24 free fermions in a polyomino of 16 squares

· A · · · B C
· D · E F G ·
H I J K L · ·
M · N O P · ·

A to P are unit squares. Spinless fermions fill the lowest 24 levels λₙ of the continuum −∇² in their union, which has hard walls. Bound each level and the total energy. What would spin change?

Bounds are rounded outwards (lower ones down, upper ones up). Gaps and percentages come from the printed bounds.

With area 16, the Li–Yau bound on the sum is 2π×24²/16 ≥ 226.1. Cutting the region into rectangles, and freeing each side that isn't entirely wall, lowers every level. A rectangle's levels are π² times the sum of (half-waves/length)² along x and y:

piece | size | hard on | levels/π²
AD | 1×2 | left, right, top | 1 + (1/4)² = 17/16; 1 + (3/4)² = 25/16; too high: 1 + (5/4)² = 41/16
BC | 2×1 | left, right, top | (1/2)² + (1/2)² = 1/2; 1 + (1/2)² = 5/4; too high: (1/2)² + (3/2)² = 5/2
EF | 2×1 | left, top | (1/4)² + (1/2)² = 5/16; (3/4)² + (1/2)² = 13/16; (5/4)² + (1/2)² = 29/16; too high: (1/4)² + (3/2)² = 37/16
G | 1×1 | right, bottom | (1/2)² + (1/2)² = 1/2; too high: (1/2)² + (3/2)² = 5/2
HM | 1×2 | left, bottom, top | (1/2)² + (1/2)² = 1/2; (1/2)² + 1 = 5/4; too high: (1/2)² + (3/2)² = 5/2
I | 1×1 | bottom | 0 + (1/2)² = 1/4; 1 + (1/2)² = 5/4; 0 + (3/2)² = 9/4; too high: 1 + (3/2)² = 13/4
JKLNOP | 3×2 | right, bottom | (1/6)² + (1/4)² = 13/144; (1/2)² + (1/4)² = 5/16; (1/6)² + (3/4)² = 85/144; (5/6)² + (1/4)² = 109/144; (1/2)² + (3/4)² = 13/16; (5/6)² + (3/4)² = 181/144; (7/6)² + (1/4)² = 205/144; (1/6)² + (5/4)² = 229/144; (1/2)² + (5/4)² = 29/16; (7/6)² + (3/4)² = 277/144; (5/6)² + (5/4)² = 325/144; too high: (3/2)² + (1/4)² = 37/16

Hard partitions raise every level:

piece | size | levels/π²
ADI | 1×3 | 1 + (1/3)² = 10/9; 1 + (2/3)² = 13/9; 1 + 1 = 2; 1 + (4/3)² = 25/9; too high: 1 + (5/3)² = 34/9
BC | 2×1 | (1/2)² + 1 = 5/4; 1 + 1 = 2; (3/2)² + 1 = 13/4; too high: (1/2)² + 2² = 17/4
EFG | 3×1 | (1/3)² + 1 = 10/9; (2/3)² + 1 = 13/9; 1 + 1 = 2; (4/3)² + 1 = 25/9; too high: (5/3)² + 1 = 34/9
HM | 1×2 | 1 + (1/2)² = 5/4; 1 + 1 = 2; 1 + (3/2)² = 13/4; too high: 2² + (1/2)² = 17/4
JKLNOP | 3×2 | (1/3)² + (1/2)² = 13/36; (2/3)² + (1/2)² = 25/36; (1/3)² + 1 = 10/9; 1 + (1/2)² = 5/4; (2/3)² + 1 = 13/9; 1 + 1 = 2; (4/3)² + (1/2)² = 73/36; (1/3)² + (3/2)² = 85/36; (2/3)² + (3/2)² = 97/36; (4/3)² + 1 = 25/9; (5/3)² + (1/2)² = 109/36; 1 + (3/2)² = 13/4; too high: (5/3)² + 1 = 34/9

Crouzeix–Raviart levels μₙ on triangles of diameter at most h give 1/λₙ ≤ 1/μₙ + (0.1893h)² (Liu). This proves λ₃₀ ≥ 31.9, which lets the Lehmann–Goerisch method turn 29 piecewise polynomial Ritz functions into lower bounds. Level by level, there are four lower bounds and two upper ones:

n | ≥ cut | ≥ enclosing 7×4 box | ≥ Liu | ≥ Lehmann | ≤ Ritz | ≤ partitioned
1 | 0.89 | 0.81 | 2.64 | 2.6642 | 2.6643 | 3.57
2 | 2.46 | 1.42 | 5.19 | 5.2402 | 5.2403 | 6.86
3 | 3.08 | 2.42 | 6.69 | 6.7813 | 6.7815 | 10.97
4 | 3.08 | 2.66 | 7.68 | 7.8398 | 7.8400 | 10.97
5 | 4.93 | 3.27 | 8.33 | 8.5133 | 8.5135 | 10.97
6 | 4.93 | 3.83 | 9.94 | 10.1023 | 10.1025 | 12.34
7 | 4.93 | 4.28 | 10.36 | 10.5323 | 10.5324 | 12.34
8 | 5.82 | 5.65 | 11.20 | 11.3307 | 11.3309 | 12.34
9 | 7.47 | 5.69 | 12.17 | 12.3490 | 12.3491 | 14.26
10 | 8.01 | 5.75 | 12.37 | 12.5335 | 12.5337 | 14.26
11 | 8.01 | 6.35 | 13.10 | 13.2877 | 13.2878 | 14.26
12 | 10.48 | 7.36 | 14.73 | 14.9516 | 14.9518 | 19.74
13 | 12.33 | 7.50 | 16.34 | 16.6488 | 16.6490 | 19.74
14 | 12.33 | 7.86 | 17.02 | 17.3088 | 17.3090 | 19.74
15 | 12.33 | 8.77 | 17.96 | 18.2872 | 18.2874 | 19.74
16 | 12.40 | 9.71 | 19.15 | 19.4941 | 19.4948 | 19.74
17 | 14.05 | 10.07 | 19.32 | 19.6562 | 19.6567 | 20.02
18 | 15.42 | 10.48 | 19.35 | 19.7392 | 19.7393 | 23.31
19 | 15.69 | 10.58 | 21.82 | 22.3192 | 22.3199 | 26.60
20 | 17.88 | 10.67 | 22.79 | 23.3462 | 23.3473 | 27.42
21 | 17.88 | 11.68 | 24.36 | 24.9628 | 24.9653 | 27.42
22 | 18.98 | 12.33 | 24.99 | 25.6533 | 25.6543 | 27.42
23 | 22.20 | 12.80 | 25.63 | 26.2821 | 26.2843 | 29.89
24 | 22.27 | 13.09 | 27.65 | 28.4259 | 28.4327 | 32.08

Below, bracketing sums the cut and partitioned columns, and the finer Liu row and the last row sum theirs. The other rows are separate runs. Rows with a polynomial degree use Lehmann–Goerisch and Ritz, on meshes that are plain or graded towards the re-entrant corners. Liu's totals are compared with the last upper bound.

method | size | total ≥ | total ≤ | gap/upper | time
bracketing | 7 and 5 pieces | 257 | 436 | 41% | –
Liu, h = 0.50 | 356 edges | 291.6 | – | 23% | 80 ms
Liu, h = 0.13 | 6032 edges | 370.7 | – | 2.0% | 1.1 s
degree 2 | 101 functions | no bound, as Ritz value 29 is 39.76 | 425.3 | – | 10 ms
degree 3 | 247 functions | no bound, as Ritz value 29 is 32.02 | 382.1 | – | 20 ms
degree 3, graded | 1063 functions | 349 | 380 | 8.2% | 0.2 s
degree 5, graded | 5371 functions | 378.249 | 378.268 | 0.0050% | 1.0 s

With spin ½, the 24 particles can share orbitals.

up, down | lower | upper | share of the polarized energy
23, 1 | 352.48 | 352.50 | 93%
22, 2 | 331.44 | 331.46 | 88%
21, 3 | 312.57 | 312.59 | 83%
20, 4 | 295.45 | 295.46 | 78%
19, 5 | 280.61 | 280.63 | 74%
18, 6 | 268.40 | 268.41 | 71%
17, 7 | 259.19 | 259.20 | 69%
16, 8 | 250.86 | 250.88 | 66%
15, 9 | 243.72 | 243.73 | 64%
14, 10 | 237.97 | 237.98 | 63%
13, 11 | 233.94 | 233.96 | 62%
12, 12 | 232.25 | 232.26 | 61%